19 electrons in a two-dimensional parabolic dot

N = 19 electrons have H = Σ½(pᵢ² + rᵢ²) + ΣV(rᵢⱼ) on ℝ², in oscillator units, with V = 4/r for each of 171 pair distances r. The ratio of the oscillator length to the effective Bohr radius is thus 4. E is the ground-state energy.

Bounds are rounded outwards (lower ones down, upper ones up), and the constants in the Onsager bound in the safe direction. Gaps come from the printed numbers.

Filling shells gives 2 × 1 + 4 × 2 + 6 × 3 + 7 × 4 = 56 for V = 0, of which 55 is internal. Keeping fractions x of the internal kinetic energy and y of the trap leaves 55√(xy).

Tangent: convexity in r² gives 1/r ≥ 3/(2 × 4.4) − r²/(2 × 4.4³). Over 171 pairs that uses 19 × 4/4.4³ = 0.89219 of the trap, so E ≥ 1 + 55√0.10781 + 1026/4.4, at least 252.24.

Pairs: give them 0.8 of the kinetic energy and 0.98 of the trap, as 1.6p²/19 + 0.98r²/38 + 4/r each. Its levels are certified to be at least 1.4874 if even and 1.4921 if odd, and the Young diagram [2⁹,1] allows the most even pairs, (171 − 72)/2 = 49.5. So E ≥ 1 + 55√(0.2 × 0.02) + 49.5 × 1.4874 + 121.5 × 1.4921 ≥ 259.39. Giving them everything, as Hall and Post do, yields 259.47, which is better.

Onsager: centre a countercharge 19 on the centre of mass, ρ = 0, with surface density ∝ √(5.8² − ρ²). In the plane its potential is at least 14.25π(1 − ρ²/67.28)/5.8, and its self-energy is 108.3π/5.8. Spreading each electron on a sphere of radius 5.8/√57 costs at most √57/5.8. As field energy is positive, ΣV + 0.917785 × ½Σρᵢ² ≥ 4 × (87.9916 − 24.7323) up to rounding, so E ≥ 1 + 55√0.082215 + 253.0372, at least 269.80.

From above, average the C(8, 7) determinants of least quanta at internal frequency Ω. By relative quanta q, with 1/r in units of √(πΩ/2):
q | pairs | ⟨1/r⟩ | product
0 | 1207/64 | 1 | 18.859
1 | 1023/16 | 1/2 | 31.969
2 | 1251/64 | 1/2 | 9.773
3 | 87/2 | 3/8 | 16.313
4 | 605/64 | 3/8 | 3.545
5 | 225/16 | 5/16 | 4.395
6 | 105/64 | 5/16 | 0.513
The sum is 85.367, so the energy is 1 + 27.5(Ω + 1/Ω) + 427.967√Ω, and Ω = 0.24 gives E ≤ 331.85.

Relative to the shift 331.85 − 56, the gaps are 29% for the tangent, 26% for pairs and 22% for Onsager, so 269.80 ≤ E ≤ 331.85.

For other N:
N | free | tangent point | tangent bound | radius | Onsager | Ω | upper
9 | 19 | 3.45 | 69.92 | 4.65 | 66.39 | 0.29 | 90.91
18 | 52 | 4.3 | 230.15 | 5.7 | 244.38 | 0.25 | 302.53
20 | 60 | 4.45 | 275.09 | 5.9 | 296.26 | 0.24 | 362.16
38 | 158 | 5.5 | 814.05 | 7.25 | 941.96 | 0.21 | 1085.76